Inner projections for two electrons on a sphere

Two electrons on the surface of a sphere in ℝ³ have H = −½(∇₁² + ∇₂²) + V, with V = 8/r along the chord r, for unit radius. For a radius of 8 bohr the energy is E/64 hartree. E is the second level of symmetry ³D°, whose states are functions of r times (x₁y₂ − x₂y₁)(z₁ + z₂) + (x₁z₂ − x₂z₁)(y₁ + y₂).

Bounds are rounded outwards (lower ones down, upper ones up). Gaps come from the printed numbers.

Write the state as f(r) times the free state with orbital momenta 1 and 2. On f, H = 4 + K + V, and means ⟨…⟩ have the weight r³(4 − r²)² on [0, 2]. Here Krᵏ = ¼k(k + 8) rᵏ − k(k + 2) rᵏ⁻², so Kr = −3/r + (9/4)r and Kr² = −8 + 5r². Its levels are 0, 5, 12, 21, … ⟨Krᵏ⟩ = 0 and ⟨r⟩ = 128/105 give ⟨r⁻¹⟩ = 32/35, ⟨r²⟩ = 8/5, ⟨r³⟩ = 512/231, ⟨r⁴⟩ = 16/5 and ⟨r⁵⟩ = 2048/429.

Schwarz's inequality gives V ≥ |g⟩⟨g|/⟨g²/V⟩ for any g. Choosing g = (K − ε)f makes this weaker repulsion solvable: it lifts as many of K's levels above ε as the quadratic form G = ⟨fg⟩ + ⟨g²/V⟩ has negative directions. Try f = 1 − (5/8)r², with Kf = 5 − (25/8)r² and 1/V = r/8:
⟨f²⟩ = ⟨1 − (5/4)r² + (25/64)r⁴⟩ = 1 − 2 + 5/4 = 1/4
⟨rf²⟩ = ⟨r − (5/4)r³ + (25/64)r⁵⟩ = 128/105 − 640/231 + 800/429 = 224/715.
So G = (28/715)(ε − 5)² − (1/4)(ε − 5), negative from 5.000 to 11.384. Hence E − 4 ≥ 11.383.

At ε = 11.99, one of two levels must be lifted:
f = 1 + 0.92r − 1.2r²
g = −2.76/r − 2.39 − 8.9608r + 8.388r²
⟨fg⟩ ≈ ⟨−2.76/r − 4.9292 − 7.8476r + 3.01206r² + 18.4699r³ − 10.0656r⁴⟩ ≈ −3.472
⟨g²/V⟩ ≈ ⟨0.9522/r + 1.6491 + 6.89696r − 0.433642r² + 5.02516r³ − 18.7908r⁴ + 8.79482r⁵⟩ ≈ 3.227.
G ≈ −0.245 < 0, so E − 4 ≥ 11.99. Bazley's projection on 2, 3, 4, 8 and 16 of K's eigenfunctions gives 12.000, 12.462, 12.473, 12.4840 and 12.48598.

Building f from the first n of 1, r, r², …, with Rayleigh–Ritz in the same, encloses E − 4. Gaps are relative to V's shift of this level, about 7.49.
n | lower | upper | gap | time
3 | 11.99 | 12.71 | 9.6% | 10 ms
4 | 12.4798 | 12.4890 | 0.12% | 10 ms
6 | 12.4863058742 | 12.4863058765 | 3.1×10⁻⁸% | 20 ms
So 16.4863058742 ≤ E ≤ 16.4863058765.